Two unequal rooms joined by three doors

The hard box 0 < x < 10, 0 < y < 11 has a thin hard wall at x = 7, open for 0 < y < 2, 3 < y < 8 and 9 < y < 11. Bound the lowest levels of the continuum −∇².

Bounds, including those on the lowest level's shift, are rounded outwards (lower ones down, upper ones up). Gaps, percentages and the shift come from the printed numbers.

Without the wall, the first levels are 221π²/12100 = 0.1803 and 521π²/12100 = 0.4250. With the doors shut, the first is 170π²/5929 = 0.28299. At energy E, the mode sin qy with q = mπ/11 has κ = √(q² − E), and with unit value at the wall and zero at both ends, its slope drops there by D = κ(coth 7κ + coth 3κ).

Weinstein's method lowers the levels by relaxing ψ = 0 on the wall to the single condition ∫gψ dy = 0. Take g = 5 on (2, 2.25), 4 on (2.25, 2.75), 12 on (2.75, 3), 12 on (8, 8.25), 4 on (8.25, 8.75) and 5 on (8.75, 9), so that G = ∫g sin qy dy = [5 cos(2q) − cos(9q/4) + 8 cos(11q/4) − 12 cos(3q) + 12 cos(8q) − 8 cos(33q/4) + cos(35q/4) − 5 cos(9q)]/q. At E = 0.227:

m | κ | D | G | G²/D ≤
1 | 0.38136i | −0.5735 | 8.433 | −124.0
3 | 0.7121 | 1.444 | 9.515 | 62.7
5 | 1.346 | 2.693 | −6.263 | 14.6
7 | 1.9416 | 3.883 | −8.922 | 20.6
9 | 2.526 | 5.052 | 4.006 | 3.2
11 | 3.1053 | 6.211 | 6.771 | 7.4
13 | 3.682 | 7.364 | −2.590 | 1.0
15 | 4.2574 | 8.515 | −3.807 | 1.8
17 | 4.832 | 9.664 | 2.437 | 0.7
19 | 5.405 | 10.81 | 1.028 | 0.1

The modes that the table skips have G = 0. The later terms add at most 8.2, for a total of at most −3.7. A negative total means that the constraint removes the one level below E, so λ₁ ≥ 0.227. From above, let ψ solve −∇²ψ = Eψ in each room. Across the doors it is piecewise linear, with 0 at the ends and 1 at 1, 1 at 1.5, 3 at 3.5, 6 at 5.5, 3 at 7.5, 1 at 9.5 and 1 at 10. Its transform is F = [sin(q) + 2 sin(3q/2) − 2 sin(2q) − 6 sin(3q) + 9/2 sin(7q/2) + 3 sin(11q/2) + 9/2 sin(15q/2) − 6 sin(8q) − 2 sin(9q) + 2 sin(19q/2) + sin(10q)]/q². At E = 0.233:

m | κ | D | F | F²D ≤
1 | 0.389144i | −0.7110 | 19.185 | −261.6
3 | 0.7079 | 1.436 | −9.286 | 123.9
5 | 1.344 | 2.689 | 4.658 | 58.4
7 | 1.940 | 3.880 | 2.924 | 33.2
9 | 2.5247 | 5.049 | −0.460 | 1.1
11 | 3.1043 | 6.209 | −1.621 | 16.4
13 | 3.6813 | 7.363 | 0.818 | 5.0
15 | 4.2567 | 8.513 | −0.259 | 0.6
17 | 4.831 | 9.662 | −0.596 | 3.5
19 | 5.405 | 10.81 | 0.375 | 1.6

The modes that the table skips have F = 0. The later terms add at most 13.0, for a total of at most −4.9. This has the sign of ∫|∇ψ|² − Eψ², so λ₁ ≤ 0.233. With several functions of each kind the sums become matrices, whose negative eigenvalues count the levels. The first row below starts afresh, with a constant g on each piece of wall and a single hat function in each door, and later rows subdivide these, most finely near the wall's tips.

functions g, ψ | λ₁ | λ₂ | λ₃ | λ₄ | λ₁'s gap/shift | time
2, 3 | 0.225 to 0.242 | 0.506 to 0.525 | 0.549 to 0.596 | 0.907 to 0.919 | 32% | 0.1 s
8, 11 | 0.2279 to 0.2311 | 0.5079 to 0.5114 | 0.5566 to 0.5655 | 0.9098 to 0.9124 | 5.9% | 0.2 s
16, 23 | 0.22875 to 0.22944 | 0.5086 to 0.5093 | 0.5587 to 0.5607 | 0.9105 to 0.9114 | 1.3% | 0.3 s
36, 49 | 0.229013 to 0.229085 | 0.5088 to 0.5090 | 0.5593 to 0.5596 | 0.9108 to 0.9109 | 0.13% | 0.5 s

The shift of λ₁ from the shut room is 0.05390 to 0.05398, and the table divides by the first. That is 52% of what removing the wall would give, with 82% of it open.